Temple's bound by hand for the lowest Pᵉ level of charges −3, −1, +9 with masses 8, 1, ∞

Particles 1, 2 and 3 have charges −3, −1, +9 and masses 8, 1, ∞, and move in continuous space. With ħ = 1,
H = p₁²/16 + p₂²/2 − 27/r₁ − 9/r₂ + 3/r₁₂,
where r₁ and r₂ are measured from particle 3.
The Pᵉ sector has L = 1 and even parity. It has no s orbitals, so its continuum starts at E∞ = −729, the 2p energy of the pair (1, 3). Enclose its lowest level E₁ with a single exponential, relative to the binding energy B = E∞ − E₁.

Bounds are rounded outwards (lower ones down, upper ones up). Gaps and the final percentages come from the printed numbers.

The next level. Removing the positive term 3/r₁₂ lowers the first levels to −739.125 (2p2p), −733.5 (2p3p), −731.5312… (2p4p) and −730.62 (2p5p). On 2p2p, 2p3p and 2p4p, r₁₂ has the matrix D ≈ [0.5561, −0.1965, −0.08218; −0.1965, 1.389, −0.4178; −0.08218, −0.4178, 2.556], and by Cauchy–Schwarz 1/r₁₂ is at least the operator that is D⁻¹ on them and 0 elsewhere (Bazley's projection). Adding 3D⁻¹ to their energies gives [−733.3567, 0.9169, 0.3353; 0.9169, −731.0827, 0.4246; 0.3353, 0.4246, −730.2773], with eigenvalues −733.690, −731.081 and −729.947. 2p5p and the higher states stay put, so, rounding down, E₂ ≥ −731.09. With no level in between, (H − E₁)(H + 731.09) ≥ 0, which is Temple's E₁ ≥ ⟨H⟩ − σ²/(−731.09 − ⟨H⟩) for a state with ⟨H⟩ < −731.09 and variance σ².

An uncorrelated function. Take φ = A exp(−108r₁ − 3r₂), with wⱼ = xⱼ + iyⱼ, A = w₁z₂ − z₁w₂ and θᵢ the angle at particle i:
Hφ/φ = −733.5 − 3/r₂ + 3/r₁₂.
Here ⟨1/r₂⟩ = 1.5 and ⟨1/r₁₂⟩ ≈ 1.49885, so ⟨H⟩ ≈ −733.50000 − 4.50000 + 4.49655 = −733.50345, which rounds up to −733.5034. Also ⟨1/r₁₂²⟩ ≈ 2.99317, ⟨1/r₂²⟩ = 3 and ⟨1/(r₂r₁₂)⟩ ≈ 2.99359. The covariances of 1/r₂ and 1/r₁₂ are
[0.750000, 0.745315; 0.745315, 0.746619].
Weighted by the coefficients in Hφ/φ, the diagonal gives 6.7500 + 6.7196 and the cross terms −13.4157, so σ² ≈ 0.0539. Subtracting 0.0539/2.4134 gives −733.5258 ≤ E₁ ≤ −733.5034.

For scale, a separate calculation with 111 Hylleraas terms gives −733.5035473 ≤ E₁ ≤ −733.5035449, whose upper end gives B ≈ 4.50. These are several choices of exp(−αr₁ − βr₂ + γr₁₂), some tuned on a coarse grid:
choice | α, β, γ | E₁ ≤ | σ² | E₁ ≥ | gap/B
hydrogenic | 108, 4.5, 0 | −732.3866 | 15.0 | −744.0 | 2.6
tuned for ⟨H⟩ at γ = 0 | 108, 3, 0 | −733.5034 | 0.0539 | −733.5258 | 0.0050
tuned for Temple at γ = 0 | 108, 3, 0 | −733.5034 | 0.0539 | −733.5258 | 0.0050
tuned for ⟨H⟩ | 108, 3, 0 | −733.5034 | 0.0539 | −733.5258 | 0.0050
tuned for Temple | 108, 3, 0 | −733.5034 | 0.0539 | −733.5258 | 0.0050
exact cusps | 108, 4.5, 4/3 | −733.3807 | 64.7 | −761.7 | 6.3

One more term, ψ = (1 + t f) A exp(−108r₁ − 3r₂), with t chosen for the lower bound:
f | t | E₁ ≤ | σ² | E₁ ≥ | gap/B
r₁₂ | 0.016 | −733.50329 | 0.0450 | −733.5220 | 0.0042
r₁₂² | 0.0049 | −733.5034 | 0.0511 | −733.5246 | 0.0047
r₁r₂ cos θ₃ | −0.0092 | −733.50346 | 0.0513 | −733.5248 | 0.0047
(r₁₂ − r₂) | 0.016 | −733.50347 | 0.0443 | −733.5219 | 0.0041
The table leaves out f = (r₁ − r₂)², r₁r₂, r₁, r₂ and r₂², each of which removes under 3% of the lower bound's error. For f = (r₁₂ − r₂), in Lehmann's form, E₁ ≥ −731.09 + ‖(H + 731.09)ψ‖²/⟨ψ|H + 731.09|ψ⟩ ≈ −731.09 − (5.8787 − 1.1784t + 36.944t²)/(2.4135 + 0.0041672t − 0.062956t²), which at t = 0.016 is at least −733.5219.

Measured from −733.5035449, that function's upper bound is 0.0017% of B higher and its lower bound 0.41% lower, against 120% without repulsion. Bazley's small matrix itself gives E₁ ≥ −733.69, which is 4.1% lower.